A sum of squares for two coupled anharmonic coordinates

(a) A particle in two dimensions has H = −∇² + V with V = 2x⁴ + x²/4 − xy/4 + 4y² (ħ²/2m = 1). E₀ is its lowest energy. Enclose E₀ between a sum of squares and a Gaussian.
(b) As in (a), with V = 2x⁴ + x²/4 − 2xy + 4y².
(c) As in (a), with V = 2x⁴ + x²/4 − 4xy + 4y².

Bounds are rounded outwards (lower ones down, upper ones up). Gaps and percentages come from the rounded numbers as printed.

(a) For any real vector field W, H = ΣAᵢ†Aᵢ + U with Aᵢ = ∂ᵢ + Wᵢ and U = V + div W − |W|². So E₀ ≥ min U.

W = (3x/2, 3y/2) has div W = 3 and |W|² = 9x²/4 + 9y²/4, so
  U = 2x⁴ − 2x² − xy/4 + 7y²/4 + 3
    = 2(x² − 13/24)² + (1/6)(x − 3y/4)² + 53y²/32 + 695/288
and E₀ ≥ 695/288 > 2.41.

W = (13x/10, 19y/10) has div W = 16/5 and |W|² = 169x²/100 + 361y²/100, so
  U = 2x⁴ − 36x²/25 − xy/4 + 39y²/100 + 16/5
    = 2(x² − 3/8)² + (3/50)(x − 25y/12)² + 311y²/2400 + 467/160
and E₀ ≥ 467/160 > 2.91.

Upper bound. Let ψ² be Gaussian with covariance C = [[α, κ], [κ, β]] and mean 0, so that its kinetic energy is tr C⁻¹/4. Here ⟨V⟩ = 6α² + α/4 − κ/4 + 4β. With α = 1/4, β = 1/4 and κ = 0, E₀ ≤ (1 + 1) + (3/8 + 1/16 + 1) = 55/16 < 3.44.

So 2.91 ≤ E₀ ≤ 3.44, a gap of 16% of the zero-point energy. Numerically (uncertified) E₀ ≈ 3.406. On the same scale the lower bounds 2.41 and 2.91 miss it by 29% and 15%, and the upper by 1.0%.

(b) W = (3x/2, 3y/2) has div W = 3 and |W|² = 9x²/4 + 9y²/4, so
  U = 2x⁴ − 2x² − 2xy + 7y²/4 + 3
    = 2(x² − 9/14)² + (4/7)(x − 7y/4)² + 213/98
and E₀ ≥ 213/98 > 2.173.

W = (x, 3y/2) has div W = 5/2 and |W|² = x² + 9y²/4, so
  U = 2x⁴ − 3x²/4 − 2xy + 7y²/4 + 5/2
    = 2(x² − 3/8)² + (3/4)(x − 4y/3)² + 5y²/12 + 71/32
and E₀ ≥ 71/32 > 2.218.

W = (13x/10 − 3y/10, 39y/20 − 3x/10) has div W = 13/4 and |W|² = 89x²/50 − 39xy/20 + 1557y²/400, so
  U = 2x⁴ − 153x²/100 − xy/20 + 43y²/400 + 13/4
    = 2(x² − 31/80)² + (1/50)(x − 5y/4)² + 61y²/800 + 9439/3200
and E₀ ≥ 9439/3200 > 2.949.

Upper bound. Here ⟨V⟩ = 6α² + α/4 − 2κ + 4β. With α = 1/4, β = 1/4 and κ = 1/20, E₀ ≤ (25/24 + 25/24) + (3/8 + 1/16 − 1/10 + 1) = 821/240 < 3.421.

So 2.949 ≤ E₀ ≤ 3.421, a gap of 14% of the zero-point energy. Numerically (uncertified) E₀ ≈ 3.3692. On the same scale the lower bounds 2.173, 2.218 and 2.949 miss it by 36%, 34% and 12%, and the upper by 1.5%.

(c) W = (x, y) has div W = 2 and |W|² = x² + y², so
  U = 2x⁴ − 3x²/4 − 4xy + 3y² + 2
    = 2(x² − 9/16)² + (3/2)(x − 4y/3)² + y²/3 + 175/128
and E₀ ≥ 175/128 > 1.36.

W = (5x/4 − 5y/8, 15y/8 − 5x/8) has div W = 25/8 and |W|² = 125x²/64 − 125xy/32 + 125y²/32, so
  U = 2x⁴ − 109x²/64 − 3xy/32 + 3y²/32 + 25/8
    = 2(x² − 111/256)² + (1/32)(x − 3y/2)² + 3y²/128 + 90079/32768
and E₀ ≥ 90079/32768 > 2.74.

Upper bound. Here ⟨V⟩ = 6α² + α/4 − 4κ + 4β. With α = 3/10, β = 3/10 and κ = 1/10, E₀ ≤ (15/16 + 15/16) + (27/50 + 3/40 − 2/5 + 6/5) = 329/100 = 3.29.

So 2.74 ≤ E₀ ≤ 3.29, a gap of 17% of the zero-point energy (3.32). Numerically (uncertified) E₀ ≈ 3.247. On the same scale the lower bounds 1.36 and 2.74 miss it by 57% and 15%, and the upper by 1.3%.